Consistent marginals for the spin-1 XXZ chain

Each site n ∈ ℤ has a spin Sₙ of length 1 (ħ = 1), and

H = Σₙ [SˣₙSˣₙ₊₁ + SʸₙSʸₙ₊₁ + 2 SᶻₙSᶻₙ₊₁].

Bound the ground-state energy per site, e, by requiring a cluster's density matrix to look translation invariant.

Gaps and percentages come from the printed, rounded numbers.

On S₁S₂S₃, sharing each term equally among its copies gives

K = (1/2) (Sˣ₁Sˣ₂ + Sʸ₁Sʸ₂ + Sˣ₂Sˣ₃ + Sʸ₂Sʸ₃) + Sᶻ₁Sᶻ₂ + Sᶻ₂Sᶻ₃,

whose translates add up to H. The sectors of K begin at −1.823 for total Sᶻ = 0 (7 states), −2.25941 for ±1 (6), −0.366 for ±2 (3) and 2 for ±3 (1). The lowest is a root of 4λ³ + 8λ² − 5λ − 6. So e ≥ −2.2595 (bounds are verified and rounded outwards). Averaged over translations, the true state has the same reduced density matrix (marginal) on S₁S₂ and S₂S₃, and minimizing ⟨K⟩ under that condition raises the bound to −2.2248. To see what matters, each row below requires one more operator to have the same mean on all its copies in the cluster. Each was picked for its gain and simplicity, from up to 13 tried at that step.

operator | copies' means in the previous optimal density matrix | e ≥ | part of the full gain so far
(Sᶻₙ)² | 0.930, 0.883, 0.930 | −2.2248 | 100%

The multipliers of these conditions add terms that cancel between translates. Rounded, they give the certificate

K′ = 0.5 (Sˣ₁Sˣ₂ + Sʸ₁Sʸ₂) + 0.5 (Sˣ₂Sˣ₃ + Sʸ₂Sʸ₃) + Sᶻ₁Sᶻ₂ + Sᶻ₂Sᶻ₃ + 0.5 (Sᶻ₁)² − (Sᶻ₂)² + 0.5 (Sᶻ₃)².

On |1, 1, −1⟩, |1, 0, 0⟩, |1, −1, 1⟩, |0, 1, 0⟩, |0, 0, 1⟩, |−1, 1, 1⟩ the matrix is [[0, 0.5, 0, 0, 0, 0], [0.5, 0.5, 0.5, 0.5, 0, 0], [0, 0.5, −2, 0, 0.5, 0], [0, 0.5, 0, −1, 0.5, 0], [0, 0, 0.5, 0.5, 0.5, 0.5], [0, 0, 0, 0, 0.5, 0]]. The sectors of K′ begin at −2.129 for total Sᶻ = 0, −2.2266 for ±1, 0 for ±2 and 2 for ±3. The lowest is a root of 4λ⁴ + 10λ³ − 3λ² − 13λ − 2. So e ≥ −2.2266. The last row's −2.2248 uses the multipliers before rounding, in a separate certificate.

On S₁…S₄, equal shares give −2.2542, and equal marginals on S₁S₂S₃ and S₂S₃S₄ give −2.2085.

operator | copies' means in the previous optimal density matrix | e ≥ | part of the full gain so far
SᶻₙSᶻₙ₊₁ | −0.88, −0.79, −0.88 | −2.2102 | 96%
SˣₙSˣₙ₊₁ + SʸₙSʸₙ₊₁ | −0.510, −0.464, −0.510 | −2.2093 | 98%

Rounded, the multipliers of these conditions give

K″ = 0.3 (Sˣ₁Sˣ₂ + Sʸ₁Sʸ₂) + 0.4 (Sˣ₂Sˣ₃ + Sʸ₂Sʸ₃) + 0.3 (Sˣ₃Sˣ₄ + Sʸ₃Sʸ₄) + 0.2 Sᶻ₁Sᶻ₂ + 1.6 Sᶻ₂Sᶻ₃ + 0.2 Sᶻ₃Sᶻ₄.

The lowest sectors of K″ begin at −2.2104 for total Sᶻ = 0, −2.077 for ±1 and −1.841 for ±2. So e ≥ −2.2104. The last row's −2.2093 uses the multipliers before rounding, and the full −2.2085 uses all the conditions, in separate certificates.

Matrix-product states of bond dimension χ give e ≤ −2.168 (χ = 2), −2.1719 (χ = 4) and −2.1723 (χ = 8 to 32). The best product state found has −2.0000, so the correlation energy is about 0.1723. The table's three lower bounds impose no condition, equal means for the terms of H, and equal marginals. The gap from the third to −2.1723 is given relative to the correlation energy.

cluster | states | no condition | terms of H | marginals | gap | time
S₁S₂ | 9 | −2.733 | −2.733 | −2.733 | 325% | 0.3 s
S₁S₂S₃ | 27 | −2.2595 | −2.2595 | −2.2248 | 30% | 0.06 s
S₁…S₄ | 81 | −2.2542 | −2.2093 | −2.2085 | 21% | 0.08 s
S₁…S₅ | 243 | −2.217 | −2.18181 | −2.1798 | 4.4% | 0.4 s

Hence −2.1798 ≤ e ≤ −2.1723. The lower bound comes from the marginals on S₁…S₅, by a separate certificate that is not printed. On S₁…S₅, operators outside H close 21% of the gap left at −2.18181.

uncertified mean | optimum on 3 spins | on 5 | trial state
SˣₙSˣₙ₊₁ + SʸₙSʸₙ₊₁ | −0.496 | −0.392 | −0.357
SᶻₙSᶻₙ₊₁ | −0.865 | −0.894 | −0.908
(Sᶻₙ)² | 0.913 | 0.931 | 0.940

The optimum has entropy 1.00 bits on S₁S₂S₃ but 1.44 on S₁S₂, a drop that no translation-invariant state can have. On S₁…S₅ the drop is 0.34 bits.

With coefficient g on O = SᶻₙSᶻₙ₊₁, equal marginals within S₁…S₅ and freshly optimized trial states with χ ≤ 16 give:

g | e ≥ | e ≤ | product state | gap | ⟨O⟩ at the optimum | in the trial state
0.5 | −1.267 | −1.224 | −1.000 | 19% | −0.265 | −0.268
1 | −1.437 | −1.401 | −1.000 | 9.0% | −0.479 | −0.467
2 | −2.1798 | −2.1723 | −2.0000 | 4.4% | −0.894 | −0.908
3 | −3.1144 | −3.1127 | −3.0000 | 1.5% | −0.959 | −0.961
4 | −4.08453 | −4.08400 | −4.00000 | 0.63% | −0.978 | −0.979